Three polarized electrons on a sphere around a monopole

Three polarized electrons move on a continuous sphere of radius R = 1 bohr, pierced evenly by ten flux quanta (all Landau levels, no Zeeman term). In units of R and ħ²/mR², and with kinetic momenta π, H = Σ½πᵢ² + ΣV over three pairs, with V = 1/r along the chord r. E is the lowest level with L = 7.

Bounds are rounded outwards (lower ones down, upper ones up). Gaps come from the printed numbers.

Shells l = 5, 6, 7, 8, … have energies 2.5, 8.5, 15.5, 23.5, … This symmetry first occurs in the configuration (5)³, and has 1, 5, 5, 5, 2, 11, 5, … multiplets at kinetic energies 7.5, 13.5, 19.5, 20.5, 25.5, 26.5, 28.5, … So r ≤ 2 gives E ≥ 7.5 + 3 × 0.5 = 9.

In Legendre polynomials 1/r = ΣPₖ and r = 4/3 − (4/5)P₁ − (4/21)P₂ − (4/45)P₃ − (4/77)P₄ − … By exchange symmetry and angular momentum J, that state and the first of some other symmetries have these numbers of pairs.
pair | J | ⟨1/r⟩ = ⟨P₀⟩ + ⟨P₁⟩ + … | ⟨r⟩ | L = 7 | L = 8 | L = 5 | L = 3
(5)², antisymmetric | 1 | 1 − 29/36 + 27/52 − 24/91 + 4/39 + … = 1265/2394 | 2750/1449 | 0 | 0 | 26/55 | 0
(5)², antisymmetric | 3 | 1 − 2/3 + 44/169 − 129/8281 − 23/507 + … ≈ 0.55334 | 1.8201 | 85/143 | 133/143 | 672/715 | 4/11
(5)², antisymmetric | 5 | 1 − 5/12 − 55/676 + 180/1183 − 20/507 + … ≈ 0.60877 | 1.6710 | 14/13 | 2/13 | 15/26 | 25/13
(5)², antisymmetric | 7 | 1 − 1/18 − 99/338 + 24/1183 + 32/507 + … ≈ 0.72946 | 1.4286 | 931/2431 | 1875/2431 | 2/143 | 102/143
(5)², antisymmetric | 9 | 1 + 5/12 − 45/676 − 180/1183 − 12/169 + … ≈ 1.1080 | 1.0305 | 209/221 | 253/221 | 285/286 | 0
For L = 7, first order is 7.5 + 1 × (0.3289 + 0.6556 + 0.2794 + 1.0478), so E ≤ 9.812. Bazley's V ≥ Π(ΠV⁻¹Π)⁻¹Π, with Π projecting on this configuration, puts 1/⟨r⟩ for ⟨1/r⟩, giving 7.5 + 1 × (0.3266 + 0.6445 + 0.2681 + 0.9177) ≈ 9.657. The untouched levels start at 13.5, so E ≥ 9.656.

Projecting V + c on all products under a kinetic cut leaves the others above cut − 3c. For example 1/(V + 16.9) ≈ 0.0560 − 0.00269P₁ − 0.00239P₂ − 0.00215P₃ − … Against Rayleigh–Ritz there, relative to the Coulomb shift 2.29:
cut | multiplets | c | lower | upper | gap | time
19.5 | 6 | 3.2 | 9.772 | 9.793 | 0.92% | 40 ms
26.5 | 18 | 5.5 | 9.7809 | 9.7889 | 0.35% | 50 ms
33.5 | 40 | 7.9 | 9.7836 | 9.7878 | 0.18% | 0.13 s
43.5 | 84 | 11.2 | 9.7852 | 9.7871 | 0.083% | 0.24 s
60.5 | 188 | 16.9 | 9.78596 | 9.78688 | 0.040% | 2.5 s
At the last cut c = 0 would give 9.78216. Altogether 9.78596 ≤ E ≤ 9.78688. In the trial state's main configurations, the projected (and trial) state has weight 0.997 (0.997) in (5)³ and 0.003 (0.003) in (5)²(6), and its pairs average P₁ ≈ −0.171 (−0.171), P₂ ≈ −0.046 (−0.046) and P₃ ≈ 0.003 (0.003).

The same method encloses those other symmetries' lowest levels.
symmetry | first in | first order | lowest level | against E
L = 8 | (5)³ | 7.5 + 1 × (0.5146 + 0.0937 + 0.5626 + 1.2684) ≈ 9.939 | [9.9110, 9.9128] | 0.12412 to 0.12684 above
L = 5 | (5)³ | 7.5 + 1 × (0.2498 + 0.5201 + 0.3512 + 0.0102 + 1.1041) ≈ 9.735 | [9.7101, 9.7119] | 0.07406 to 0.07678 below
L = 3 | (5)³ | 7.5 + 1 × (0.2012 + 1.1707 + 0.5203) ≈ 9.392 | [9.39003, 9.39007] | 0.39589 to 0.39685 below